Gap of a valence-bond solid of spin 5/2

An infinite chain repeats the sites A, B, of spins 5/2, 5/2. H = Σhᵢ has P(4) + 2P(5) on AB and P(3) + P(4) + P(5) on BA, where P(J) projects two neighbours on total spin J. Bound the bulk gap Δ.

All bounds are rounded outwards (lower ones down, upper ones up). The percentage width comes from the printed bounds, as does the percentage after “at least”, which is rounded down.

The ground state Ω has n = 2, 3 spin-½ singlets on AB, BA, which caps J at 3, 2, and is unique by the AKLT argument. With x = Sᵢ·Sᵢ₊₁:
AB: J = 0, 1, 2, 3, 4, 5 has x = −35/4, −31/4, −23/4, −11/4, 5/4, 25/4
BA: J = 0, 1, 2, 3, 4, 5 has x = −35/4, −31/4, −23/4, −11/4, 5/4, 25/4, so h = (4x + 35)(4x + 31)(4x + 23)(48x² − 408x + 755)/12902400

Upper bounds. The single mode ΣuᵢSᵢᶻΩ is orthogonal to Ω. Sᵢᶻ raises a bond's total spin J by at most 1, so the bond costs K|uᵢ − uᵢ₊₁|², with K the product of the top J's probability, the mean squared matrix element and the first penalty. Correlations are ⟨SᵢᶻSⱼᶻ⟩ = (Sᵢ+1)(Sⱼ+1)/3 times −n/(n+2) for each bond between.
bond | J: probability | squared element | K | −n/(n+2)
AB | 0: 1/8, 1: 63/200, 2: 7/20, 3: 21/100 | 3 → 4: 20/21 | 1/5 | −1/2
BA | 0: 2/9, 1: 7/15, 2: 14/45 | 2 → 3: 27/20 | 21/50 | −3/5
For uᵢ = (−1)ⁱ a cell has energy 62/25 and squared norm 77/3, so Δ ≤ 186/1925. Optimizing a plane wave that alters Ω's matrix-product tensors on 1, 2, 3 sites (17, 98, 486 parameters, 1 s) gives Δ ≤ 0.0927, 0.0657, 0.0625 at a phase per cell of 0. On 2 sites, waves with Sᶻ = 0, 1, 2 give 0.0657, 0.0657, 0.175.

On three sites the penalized spins of the two bonds overlap by 6j symbols. The lowest sectors of h₁ + h₂ with several states in which both bonds can be penalized:
sites | total spin | bond spins | overlaps | least nonzero level
ABA | 3/2 | 4 × 3,4 | [[√21/14,1/14]] | (E − 1)(98E² − 196E + 87) = 0, E = (14 − √22)/14
ABA | 5/2 | 4,5 × 3,4,5 | [[19√7/84,1/4,√11/84], [5√77/252,√11/84,1/252]] | (E − 1)(38416E⁴ − 192080E³ + 327075E² − 215355E + 41976) = 0, E = 0.3314
ABA | 7/2 | 4,5 × 3,4,5 | [[√77/14,1/2,1/7], [√77/21,1/7,1/42]] | (E − 1)(28812E⁴ − 144060E³ + 228928E² − 121814E + 9075) = 0, E = 0.08837
ABA | 9/2 | 4,5 × 3,4,5 | [[√35/28,19/28,√91/28], [√65/12,√91/28,1/12]] | (E − 1)(2352E³ − 11760E² + 17005E − 6677) = 0, E = 0.6388
ABA | 11/2 | 4,5 × 3,4,5 | [[−√13/6,1/2,√14/6], [√182/18,√14/6,2/9]] | 1
ABA | 13/2 | 4,5 × 4,5 | [[−1/2,√3/2], [√3/2,1/2]] | 2
BAB has the same least levels as ABA.
Over all sectors, listed or not, the nonzero levels are at least 0.0883 on ABA and BAB. As H² ≥ Σ(hᵢ + hᵢ₊₁)² − Σhᵢ², and h² is at most its largest weight times h, H² ≥ γH holds with γ, set by AB, equal to 0.0883 + 0.0883 − 2, which is not positive.

Lower bounds. Let εₘ be the least nonzero level of m consecutive terms with open ends. Terms more than 1 apart commute, so their products are ≥ 0, and ‖h‖ ≤ 2. Squaring the block and adding its translates, as Knabe did, then gives Δ ≥ (mεₘ − 2)/(m − 1), which no length below makes positive. More flexibly, a semidefinite program makes Σᵢⱼhᵢhⱼ/(m − |i − j|) − γΣhᵢ/m + Y⊗1 − 1⊗Y ≥ 0 on the block, where Y acts on the excited states of m − 1 terms, within each total spin. Over all translates Y cancels and only distant products are missing, so H² ≥ γH and Δ ≥ γ.
m | largest matrix | εₘ ≥ | its total spin and sites | unknowns in Y | γ | seconds
2 | 6 | 0.0883 | 7/2, ABA | 5 | fails (≈ −0.89) | 0.04
3 | 24 | 0.0790 | 2, ABAB | 114 | fails (≈ −0.079) | 0.2
4 | 120 | 0.0766 | 7/2, ABABA | 2704 | 0.0490 | 8

What mattered at m = 4. Each version of that inequality is limited by a worst block state (uncertified), whose products at distance 0, 1, … add up to about the best γ, in units of its energy. With Y = 0 it has 17, 33, 33, 17% of its energy on successive terms (averaged over degenerate states), whereas Y forces equal shares, on average over where the block starts.
version | % of its energy in the leading parts of h | products by distance | γ
Y = 0 | AB(4): 44, BA(3): 41, BA(4): 10, AB(5): 4, the rest: 1 | 1.042, −1.394, 0.180, 0.004 | none
no products beyond distance 1 | AB(4): 40, BA(3): 38, BA(4): 14, AB(5): 7, the rest: 1 | 1.074, −1.387 | none
full | AB(4): 46, BA(3): 42, BA(4): 8, AB(5): 4, the rest: <1 | 1.0352, −1.1778, 0.1864, 0.0052 | 0.0490

So 0.0490 ≤ Δ ≤ 0.0625, a width of 22% of the upper bound. The bound from the best explicit u above is too high by at least 54%.